Cutting a seven-site cluster with 13 bonds into fragments: lower bounds in the Hubbard model

The seven sites have one orbital each, and the 13 bonds are 1–2–3–4–5, 6–7, 1–3, 1–4, 1–5, 1–6, 1–7, 2–5, 2–7 and 3–6. The Hamiltonian is H = −t Σ hᵢⱼ + U Σ nᵢ↑nᵢ↓, where hᵢⱼ = Σσ (c†ᵢσ cⱼσ + h.c.) hops along a bond. Here t = 1 and U = 3, so energies are in units of t.

We bound E₀, the lowest energy of this finite lattice model with five electrons, using interacting pieces of at most six sites.

Bounds are rounded outwards (lower ones down, upper ones up), unless marked “about”. Gaps and percentages come from the printed numbers.

From above, the best determinant found gives −7.680 and a Lanczos vector of spin 1/2 over 735 determinants gives E₀ ≤ −8.251, with a hopping energy of −9.69. For a lower bound, put xᵢ = nᵢ − 1 and qᵢ = xᵢ²/2. Since Σxᵢ = −2, the on-site terms equal 3Σqᵢ − 3, and any multiple μ(Σxᵢ + 2) can be subtracted. If H is cut into pieces, E₀ is at least the sum of their lowest eigenvalues, each taken over all electron numbers N and spins S (Anderson's bound).

Start with the triangles and squares. Each term is shared equally among those of the nine pieces that contain it. Here μ = −0.6, which leaves a constant of −1.8. Like pieces share a row.

piece | how many | N, S | energy ≥
−(1/3)(h₁₂ + h₁₃ + h₂₃) + (3/7)q₁ + 0.6(q₂ + q₃) + (3/35)x₁ + 0.12(x₂ + x₃) | 1 | 2, 0 | −1.020
−(1/3)h₁₂ − 0.5(h₁₅ + h₂₅) + (3/7)q₁ + 0.6q₂ + q₅ + (3/35)x₁ + 0.12x₂ + 0.2x₅ | 4 | 2, 0 | −1.392
−0.5(h₁₄ + h₁₅ + h₄₅) + (3/7)q₁ + q₄ + q₅ + (3/35)x₁ + 0.2(x₄ + x₅) | 2 | 2, 0 | −1.534
−(1/3)h₂₃ − 0.5(h₂₅ + h₃₄ + h₄₅) + 0.6(q₂ + q₃) + q₄ + q₅ + 0.12(x₂ + x₃) + 0.2(x₄ + x₅) | 2 | 4, 0 | −1.427

So E₀ ≥ −1.8 − 1.020 − 4×1.392 − 2×1.534 − 2×1.427 = −14.310. The pieces' ground states disagree: ⟨h₂₃⟩ is 0.07 in {2, 3, 4, 5} but 1.31 in {1, 2, 3} (the symmetry-averaged trial state has 0.11), and ⟨q₂⟩ is 0.130 in {2, 3, 4, 5} but 0.253 in {1, 2, 7} (the trial state has 0.229). Moving a little of a term to the piece where it contributes the higher energy raises the sum.

The next table tunes the shares, then adds a free-electron piece that spans the whole graph (its minimum is −Σ|one-electron levels|), and then lets overlapping pieces trade terms Sᵢ·Sⱼ, xᵢxⱼ and longer hops that cancel in the sum. Each entry has its own tuned μ.

pieces | how many | sites in each | equal | tuned | free piece | trades | gap/hopping energy | seconds
bonds | 13 | 2 | −17.664 | −17.133 | −9.901 | −9.901 | 17% | 0.4
connected triples | 25 | 3 | −15.740 | −15.002 | −9.748 | −9.363 | 11% | 1.6
triangles and squares | 9 | 3–4 | −14.206 | −13.219 | −9.565 | −9.138 | 9.2% | 0.6
connected sets of four | 30 | 4 | −12.854 | −10.904 | −9.300 | −8.966 | 7.4% | 2.4
fused triangles and squares (joined in pairs where they share a bond) | 5 | 4–6 | −10.441 | −9.317 | −8.839 | −8.626 | 3.9% | 5.2

For the fused triangles and squares, the three steps remove 51%, 22% and 10% of the equal shares' gap. Without the free piece, the tuned bonds, connected triples, triangles and squares and connected sets of four do worse than simply dropping U, which gives about −10.25.

Here is a whole certificate on the fused triangles and squares, with the shares from the column “free piece” rounded. Here μ = −1.18, which leaves a constant of −0.64. One piece is left with no terms. Copies are images under the symmetries of H. A piece's slack is its mean in the symmetry-averaged trial state less its bound.

piece | copies | N, S | energy ≥ | slack
−0.3(h₁₂ + h₁₃) − 0.29(h₁₄ + h₁₅) − 0.26h₂₃ − 0.58(h₂₅ + h₃₄) − 0.78h₄₅ + 1.45q₁ + 1.31(q₂ + q₃) + 2.78(q₄ + q₅) + 0.27x₁ + 0.51(x₂ + x₃) + 0.89(x₄ + x₅) | 2 | 4, 1 | −1.633 | 0.138
−0.02h₁₂ − 0.03(h₁₅ + h₁₇) − 0.08(h₂₅ + h₂₇) + 0.05q₁ + 0.38q₂ + 0.22(q₅ + q₇) + 0.13x₂ + 0.07(x₅ + x₇) | 2 | 3, 1/2 | −0.135 | 0.057
−0.38(h₁₂ + h₁₃) − 0.68(h₁₄ + h₁₅ + h₁₆ + h₁₇) − 0.48h₂₃ − 0.34(h₂₅ + h₂₇ + h₃₄ + h₃₆) − 0.22(h₄₅ + h₆₇) + 0.64x₁ + 0.03(x₂ + x₃) + 0.22(x₄ + x₅ + x₆ + x₇) | 1 | free | −4.678 | 0.211

So E₀ ≥ −0.64 − 2×1.633 − 2×0.135 − 4.678 = −8.854. The slacks of all copies add up to 0.601, which is this certificate's gap up to rounding, and 46% of that lies in the piece on {1, 2, 3, 4, 5} and its image. The best entry in the table of all the cuts gives −8.626 ≤ E₀ ≤ −8.251.